Six strictly correlated electrons in a row of three Gaussian dots

On a continuous line, the density ρ is a sum of normalized peaks, with weights 2.5 for exp(−x²), 1.5 for exp(−(x − 2)²) and 2 for exp(−2(x − 5)²). Pairs at distance d repel with w = 1/(d + 1). V is the least mean repulsion of any plan, a joint distribution of the six positions with density ρ.

Bounds on the repulsion are rounded outwards (lower ones down, upper ones up). Gaps come from the printed numbers.

Let N(x) be the mean number to the left of x. For falling, convex w, Seidl's plan is optimal (Colombo, De Pascale and Di Marino): draw t uniformly from (0, 1), and put the electrons where N(x) = t, t + 1, t + 2, t + 3, t + 4 and t + 5. It keeps the count in every interval as steady as whole numbers allow. Here the electrons' territories meet at x = −0.18, 0.56, 1.72, 3.73 and 5.00.

To bound its energy, cut t into K equal slices. Since w is convex, a pair's mean repulsion in a slice is at least w at its mean distance (Jensen), and at most the chord of w there, drawn across all distances that the positions' ranges allow (w at the least, if they are unbounded). For K = 5, with the chords from unrounded positions:
t | ranges of the positions | mean positions | repulsion ≥ | ≤
0 to 0.2 | −∞ to −0.99, −0.18 to −0.04, 0.56 to 0.75, 1.72 to 1.95, 3.73 to 4.36, 5.00 to 5.13 | −1.314, −0.109, 0.656, 1.835, 4.143, 5.063 | 4.506 | 4.753
0.2 to 0.4 | −0.99 to −0.70, −0.04 to 0.10, 0.75 to 0.97, 1.95 to 2.18, 4.36 to 4.58, 5.13 to 5.26 | −0.837, 0.033, 0.861, 2.065, 4.478, 5.193 | 4.661 | 4.694
0.4 to 0.6 | −0.70 to −0.50, 0.10 to 0.25, 0.97 to 1.22, 2.18 to 2.44, 4.58 to 4.74, 5.26 to 5.42 | −0.597, 0.174, 1.098, 2.308, 4.661, 5.339 | 4.683 | 4.714
0.6 to 0.8 | −0.50 to −0.33, 0.25 to 0.40, 1.22 to 1.48, 2.44 to 2.79, 4.74 to 4.87, 5.42 to 5.64 | −0.414, 0.321, 1.352, 2.601, 4.807, 5.522 | 4.645 | 4.679
0.8 to 1 | −0.33 to −0.18, 0.40 to 0.56, 1.48 to 1.72, 2.79 to 3.73, 4.87 to 5.00, 5.64 to ∞ | −0.255, 0.479, 1.600, 3.120, 4.937, 5.877 | 4.496 | 4.750

Averaging over the slices, with the last upper bound standing for V in gap/V:
K | V ≥ | V ≤ | gap/V | time
1 | 4.58 | 6.80 | 48% | 0.01 s
2 | 4.59 | 5.17 | 13% | 0.02 s
5 | 4.5982 | 4.7180 | 2.6% | 0.05 s
20 | 4.6024 | 4.6158 | 0.29% | 0.2 s
100 | 4.60299 | 4.60436 | 0.030% | 1 s
500 | 4.603049 | 4.603231 | 0.0040% | 5 s

The dual certificate is the Kantorovich potential u, whose slope at x is the leftward force from the other electrons when one is at x. With u(−∞) = 0, uncertified and from unrounded positions:
x | ρ | N(x) | the others | u′ | u
−1.5 | 0.15 | 0.042 | −0.1, 0.6, 1.8, 4.0, 5.0 | 0.38 | 1.29
−1 | 0.52 | 0.197 | 0.0, 0.7, 1.9, 4.4, 5.1 | 0.50 | 1.51
−0.5 | 1.1 | 0.600 | 0.2, 1.2, 2.4, 4.7, 5.4 | 0.57 | 1.78
0 | 1.4 | 1.254 | −0.9, 0.8, 2.0, 4.4, 5.2 | 0.20 | 2.01
0.5 | 1.2 | 1.926 | −0.2, 1.6, 3.2, 5.0, 5.9 | 0.02 | 2.06
1 | 0.83 | 2.421 | −0.7, 0.1, 2.2, 4.6, 5.3 | −0.13 | 1.99
1.5 | 0.81 | 2.817 | −0.3, 0.4, 2.8, 4.9, 5.7 | −0.08 | 1.94
2 | 0.87 | 3.244 | −0.9, 0.0, 0.8, 4.4, 5.2 | −0.24 | 1.85
2.5 | 0.66 | 3.640 | −0.5, 0.3, 1.3, 4.8, 5.5 | −0.20 | 1.74
3 | 0.31 | 3.882 | −0.3, 0.5, 1.6, 4.9, 5.8 | −0.12 | 1.66
3.5 | 0.11 | 3.977 | −0.2, 0.5, 1.7, 5.0, 6.1 | 0.001 | 1.63
4 | 0.23 | 4.042 | −1.5, −0.1, 0.6, 1.8, 5.0 | 0.03 | 1.63
4.5 | 0.97 | 4.317 | −0.8, 0.0, 0.9, 2.1, 5.2 | 0.15 | 1.68
5 | 1.6 | 5.000 | −0.2, 0.6, 1.7, 3.7, 7.2 | −0.21 | 1.74
5.5 | 0.97 | 5.683 | −0.4, 0.3, 1.3, 2.6, 4.8 | −0.49 | 1.51
6 | 0.22 | 5.954 | −0.2, 0.5, 1.7, 3.3, 5.0 | −0.40 | 1.28

Moving the peaks, with their shapes fixed (K = 200):
centres | V ≥ | V ≤
0, 1, 2.5 | 6.26403 | 6.26473
0, 1.5, 3.75 | 5.27540 | 5.27601
0, 3, 7.5 | 3.78691 | 3.78759
0, 4, 10 | 3.33132 | 3.33213